Laser alignment of bromobenzene at 5 GW/cm²

Treat bromobenzene (SMILES Brc1ccccc1) as a rigid rotor with polarizabilities 18.65, 13.77 and 8.36 Å³ along its principal axes of inertia a, b and c (B3LYP/def2-SVPD), in a linearly polarized, nonresonant laser. With no angular momentum about the polarization, a state is a function of the polarization's direction n = (x, y, z) in that frame. In GHz, with L = −i n×∇ on the unit sphere, rounded rotational constants, a coupling of 0.3163 per Å³·GW/cm² and an isotropic shift dropped,

H = 5.65 L_x² + 0.982 L_y² + 0.836 L_z² − 16.3x² − 8.6y².

Ignoring nuclear spin, bound the ground level E, the distance δ to the lowest level that is odd under n → −n, and the alignment ⟨x²⟩. All claims are about this model, not about experiment.

Bounds, including derived ones, are rounded outwards (lower ones down, upper ones up). Percentages come from the printed numbers.

Write X = x², Y = y² and Z = z², so that X + Y + Z = 1. Since ‖(iL_x − w·yz)ψ‖² ≥ 0, L_x² ≥ w(Z − Y) − w²YZ for any real w, and cyclically for the other axes. The choices w = (−0.45, 3.2, −2.75) give

5.65 L_x² ≥ −2.5425(Z − Y) − 1.144125YZ,
0.982 L_y² ≥ 3.1424(X − Z) − 10.05568ZX,
0.836 L_z² ≥ −2.299(Y − X) − 6.32225XY,

so H ≥ U ≈ −10.8586X − 8.3565Y − 5.6849Z − 1.1441YZ − 10.0557ZX − 6.3223XY. A quadratic on a triangle is lowest at a corner, or at a stationary point of an edge or of the inside. The corners give −10.8586, −8.3565 and −5.6849, and the stationary points −11.4511 at (0.757, 0, 0.243), −11.4357 at (0.698, 0.302, 0) and −11.4579 at (0.73, 0.111, 0.159). Hence E ≥ −11.458, where the potential alone gives −16.3.

The table shows what each square is worth, with the other w's optimized again. If the w's add to zero, U is the local energy of the exponential of a quadratic form, as in Barta's method. Slack is the distance to the best upper bound below, −10.823817283, relative to the zero-point energy 5.48.

choice | bound | slack
all three free | −11.458 | 12%
sum zero: (−0.45, 3.2, −2.75) | −11.458 | 12%
without 5.65 L_x² | −11.595 | 14%
without 0.982 L_y² | −12.93 | 38%
without 0.836 L_z² | −12.56 | 32%

Here the third free parameter gains almost nothing over Barta's form.

From above, |x|² has ⟨x²⟩ = 5/7 and energy 1.818·4/3 − 16.3·5/7 − 8.6/7, so E ≤ −10.447, too high by 6.9% of the zero-point energy. To converge, keep the spherical harmonics of one parity up to degree J (Ritz's upper bound), and among the rest replace the potential by −16.3. That lowers H and leaves only degree J + 2 coupled, while higher degrees lie above 0.836(J + 4)(J + 5) − 16.3.

J (even, odd) | E | odd level | δ | time
0, 1 | [−13.5, −8.3] | [−11.4, −9.6] | [−3.1, 3.9] | 8 ms
2, 3 | [−10.91, −10.66] | [−10.633, −10.597] | [0.02, 0.32] | 9 ms
4, 5 | [−10.8243, −10.8215] | [−10.62514, −10.62491] | [0.1963, 0.1994] | 10 ms
6, 7 | [−10.823819, −10.823808] | [−10.62510955, −10.62510901] | [0.198698, 0.198710] | 10 ms
8, 9 | [−10.823817300, −10.823817283] | [−10.625109505, −10.625109503] | [0.198707, 0.198708] | 20 ms

This passes the three squares at J = 2. Without the laser δ would be 1.818, so it is now 0.11 of that. E is concave in the coefficient 16.3 of −x², with slope −⟨x²⟩. It is at least −10.68497 at 16.1 and −10.96335 at 16.5, and at most −10.82381 midway. So (−10.68497 + 10.82381)/0.2 ≤ ⟨x²⟩ ≤ (−10.82381 + 10.96335)/0.2, and the a axis of bromobenzene has 0.6942 ≤ ⟨x²⟩ ≤ 0.6977. The last Ritz state has means (0.696, 0.162, 0.142) for (X, Y, Z), uncertified.

Gaps and ratios use the printed bounds unless stated. Intermediate decimals and uncertified values are each rounded from full precision.